Squares of differential operators for a quartic dispersion

(a) On the line, with p = −i d/dx, let H = p⁴ + 4x⁴ − 3x². Enclose E₀, the infimum of ⟨H⟩.
(b) As in (a), with H = p⁴ + 4x⁴ − 6x².

Bounds are rounded outwards (lower ones down, upper ones up). Gaps and percentages come from the rounded numbers as printed.

(a) H is real, so take ψ real. Products are reduced by parts: ∫fψψ′ = −½∫f′ψ², ∫fψ′ψ″ = −½∫f′ψ′² and ∫fψψ″ = ∫(½f″ψ² − fψ′²).

The squares
  ‖ψ″ + (1/2)ψ‖² = ⟨p⁴ − p² + 1/4⟩
  4‖x²ψ − (1/2)ψ‖² = ⟨4x⁴ − 4x² + 1⟩
  ‖ψ′ + xψ‖² = ⟨p² + x² − 1⟩
add up to ⟨H + 1/4⟩, so E₀ ≥ −1/4 = −0.25.

Mixing xψ′ into the squares does better:
  ‖ψ″ + 2x²ψ + 2xψ′ + (5/6)ψ‖² = ⟨p⁴ − (11/3)p² + 4x⁴ − (26/3)x² + 109/36⟩
  (11/3)‖ψ′ + (27/22)xψ‖² = ⟨(11/3)p² + (243/44)x² − 9/2⟩
  (19/132)‖xψ‖² = ⟨(19/132)x²⟩
These add up to ⟨H − 53/36⟩, so E₀ ≥ 53/36 > 1.472.

The state e^(−2x²/3) has ⟨p⁴⟩ = 4/3, ⟨x⁴⟩ = 27/64 and ⟨x²⟩ = 3/8, so E₀ ≤ 4/3 + 27/16 − 9/8 = 91/48 < 1.896.

The state (1 + x²/2)e^(−x²) has ⟨p⁴⟩ = 105/83, ⟨x⁴⟩ = 537/1328 and ⟨x²⟩ = 127/332, so E₀ ≤ 105/83 + 537/332 − 381/332 = 144/83 < 1.735.

So 1.472 ≤ E₀ ≤ 1.735, a gap of 12% of the height above the least value of H's Weyl symbol (2.22). Numerically (uncertified) E₀ ≈ 1.6560. On the same scale the lower bounds −0.250 and 1.472 miss it by 86% and 8.3%, and the upper bounds 1.896 and 1.735 by 11% and 3.6%.

(b) The squares
  ‖ψ″ + (1/4)ψ‖² = ⟨p⁴ − (1/2)p² + 1/16⟩
  4‖x²ψ − (13/16)ψ‖² = ⟨4x⁴ − (13/2)x² + 169/64⟩
  (1/2)‖ψ′ + xψ‖² = ⟨(1/2)p² + (1/2)x² − 1/2⟩
add up to ⟨H + 141/64⟩, so E₀ ≥ −141/64 > −2.204.

Mixing xψ′ into the squares does better:
  ‖ψ″ + 2x²ψ + 2xψ′ + (2/3)ψ‖² = ⟨p⁴ − (10/3)p² + 4x⁴ − (28/3)x² + 28/9⟩
  (10/3)‖ψ′ + xψ‖² = ⟨(10/3)p² + (10/3)x² − 10/3⟩
These add up to ⟨H − 2/9⟩, so E₀ ≥ 2/9 > 0.222.

The state e^(−x²/2) has ⟨p⁴⟩ = 3/4, ⟨x⁴⟩ = 3/4 and ⟨x²⟩ = 1/2, so E₀ ≤ 3/4 + 3 − 3 = 3/4 = 0.75.

The state (1 + 2x²/3)e^(−x²) has ⟨p⁴⟩ = 19/17, ⟨x⁴⟩ = 131/272 and ⟨x²⟩ = 29/68, so E₀ ≤ 19/17 + 131/68 − 87/34 = 33/68 < 0.486.

So 0.222 ≤ E₀ ≤ 0.486, a gap of 10% of the height above the least value of H's Weyl symbol (2.61). Numerically (uncertified) E₀ ≈ 0.3591. On the same scale the lower bounds −2.204 and 0.222 miss it by 98% and 5.3%, and the upper bounds 0.750 and 0.486 by 15% and 4.9%.